Temple's bound for an excited level of H₅⁴⁺ as a piece of the square lattice

Nuclei 1–5, each of charge 1, are fixed in the xy plane at (0,0), (0,1), (1,1), (2,0) and (2,1), in units of 3. An electron in ℝ³, at distances r₁, …, r₅ from them, has H = −½Δ − 1/r₁ − … − 1/r₅ in atomic units. We enclose the lowest level E that transforms like x under C₂v, about the centroid, from a trial function's mean ⟨H⟩ and variance σ².

Bounds are rounded outwards (lower ones down, upper ones up), and gaps come from the printed numbers. Each basis's ⟨H⟩ and Eckart's numerator are rounded up, and ρ and Eckart's denominator down.

The point group C₂v makes the sites within {1,4} and {2,5} equivalent. The distances, which the sums use unrounded, are
site | to 1 | to 2 | to 3 | to 4 | to 5 | others' charge/distance, summed
1 | 0 | 3 | 4.24 | 6 | 6.71 | 0.885
2 | 3 | 0 | 3 | 6.71 | 6 | 0.982
3 | 4.24 | 3 | 0 | 4.24 | 3 | 1.14

All trial functions below have E's symmetry. If ρ is at most the next level of that symmetry, then ⟨(H−E)(H−ρ)⟩ ≥ 0, so E ≥ ⟨H⟩ − σ²/(ρ − ⟨H⟩) once ⟨H⟩ < ρ. Birman–Schwinger with N Sturmian shells on each of the 5 sites and a bounded tail certifies these floors under the first three such levels:
N | lowest | second | third | time
2 | −2.74 | −2.72 | −1.81 | 20 ms
4 | −1.79 | −1.66 | −1.11 | 20 ms
6 | −1.61 | −1.41 | −0.943 | 50 ms
8 | −1.57 | −1.34 | −0.910 | 0.1 s
12 | −1.55 | −1.31 | −0.901 | 2.1 s
14 | −1.543 | −1.297 | −0.8991 | 5.3 s
So take ρ = −1.3.

As a first trial function u, add up
e^(−0.1rᵢ²) + 6e^(−0.5rᵢ²) + 4e^(−3rᵢ²) for i = 1, and its negative for i = 4;
2e^(−0.1rᵢ²) + 10e^(−0.5rᵢ²) + 6e^(−3rᵢ²) for i = 2, and its negative for i = 5.
With T = −½Δ and V = T − H, normalized u has ⟨T⟩ = 0.481, ⟨V⟩ = 1.967, ‖Tu‖² = 0.804, 2⟨Tu,Vu⟩ = 3.107 and ⟨V²⟩ = 4.774. So ⟨H⟩ is in [−1.486, −1.485] and σ² = ‖Hu‖² − ⟨H⟩² ≈ 0.804 − 3.107 + 4.774 − 2.206, from unrounded integrals, is at most 0.266, which gives E ≥ −1.486 − 0.266/0.185 ≥ −2.93.

Now give each site Gaussians with exponents 0.01×2.5ʲ, j = 0–32 for s, 0–16 for p, 0–7 for d and 2–5 for f, and keep their combinations of that symmetry; the interval integrals take 12 s. Temple uses the Ritz vector, and Lehmann's bound is Temple's maximized over the basis, which grows in j or in angular momentum, whichever gives the smaller σ². The split is the percentage of σ² within 0.12 of a site, from 0.12 to 1.2, and beyond 1.2 (uncertified).
basis | size | ⟨H⟩ | σ² ≤ | split | Temple | Lehmann | its gap/(−E)
s, j≤4 | 10 | −1.458 | 0.317 | 36/51/13 | −3.47 | −3.26 | 117%
s, j≤7 | 16 | −1.504 | 0.220 | 77/14/9 | −2.59 | −2.41 | 59%
s, j≤11 | 24 | −1.505 | 0.0654 | 58/13/29 | −1.83 | −1.81 | 20%
s, j≤16 | 34 | −1.505 | 0.0314 | 13/26/61 | −1.66 | −1.66 | 10%
sp, j≤16 | 119 | −1.5368 | 0.00608 | 60/8/32 | −1.563 | −1.561 | 1.6%
sp, j≤21 | 129 | −1.53689 | 0.00289 | 16/17/67 | −1.5491 | −1.5469 | 0.65%
spd, j≤21 | 185 | −1.53820 | 0.000546 | 70/7/23 | −1.5405 | −1.5404 | 0.14%
spd, j≤26 | 195 | −1.538206 | 0.000211 | 21/19/60 | −1.53910 | −1.53897 | 0.050%
spdf, j≤26 | 235 | −1.538246 | 5.20×10⁻⁵ | 73/9/18 | −1.53847 | −1.53845 | 0.013%
spdf, j≤32 | 247 | −1.5382466 | 1.72×10⁻⁵ | 17/29/54 | −1.538319 | −1.538306 | 0.0039%
In the last row Temple's bound is 1.72×10⁻⁵/0.238 ≈ 7.2×10⁻⁵ under ⟨H⟩, and beats the Sturmian floor −1.543.

Raising the top exponent from 6.1 to 238 divides σ² by 3.4 and lifts Temple's bound by 0.76, while the unrounded ⟨H⟩ moves by 0.001. A missing cusp costs variance in proportion to (charge × ψ)² at the site. The best ψ has |ψ| = 0.20 at {1,4}, |ψ| = 0.34 at {2,5} and |ψ| < 0.0001 at {3}, which, counting every site, predicts shares of 26%, 74% and <1%; within 0.12 of the sites, the row s, j≤7 has 26%, 74% and <1%.

Leaving out some of the 247 functions moves the two unrounded bounds as follows:
left out | ⟨H⟩ rises by | Lehmann falls by
j>11 | 5.5×10⁻⁶ | 0.13
exponents up to 0.025 | 5.2×10⁻⁸ | 6.3×10⁻⁷
p | 0.0020 | 0.021
d | 0.00099 | 0.0056
f | 4.0×10⁻⁵ | 0.00052
those on {1,4} | 0.017 | 0.0088
those on {2,5} | 0.050 | 0.038
those on {3} | 0.00039 | 0.0046

The second level's floor from N = 4, −1.66, is under E itself and can't serve as ρ. With ρ = −1.41 from N = 6, Temple's last gap would be 0.00013 in place of 7.2×10⁻⁵. Lehmann's method with two levels under ρ = −0.9 gives E ≥ −1.538269. Its floor for the second level of this symmetry, with the second Ritz value, puts that level in [−1.289033, −1.289002], which is [0.249213, 0.249267] above E. By Eckart's inequality, at most (⟨H⟩ − E)/(ρ − E) ≤ 2.3×10⁻⁵/0.238 ≤ 9.7×10⁻⁵ of the last Ritz vector's squared norm lies outside the true state. Altogether −1.538269 ≤ E ≤ −1.5382466.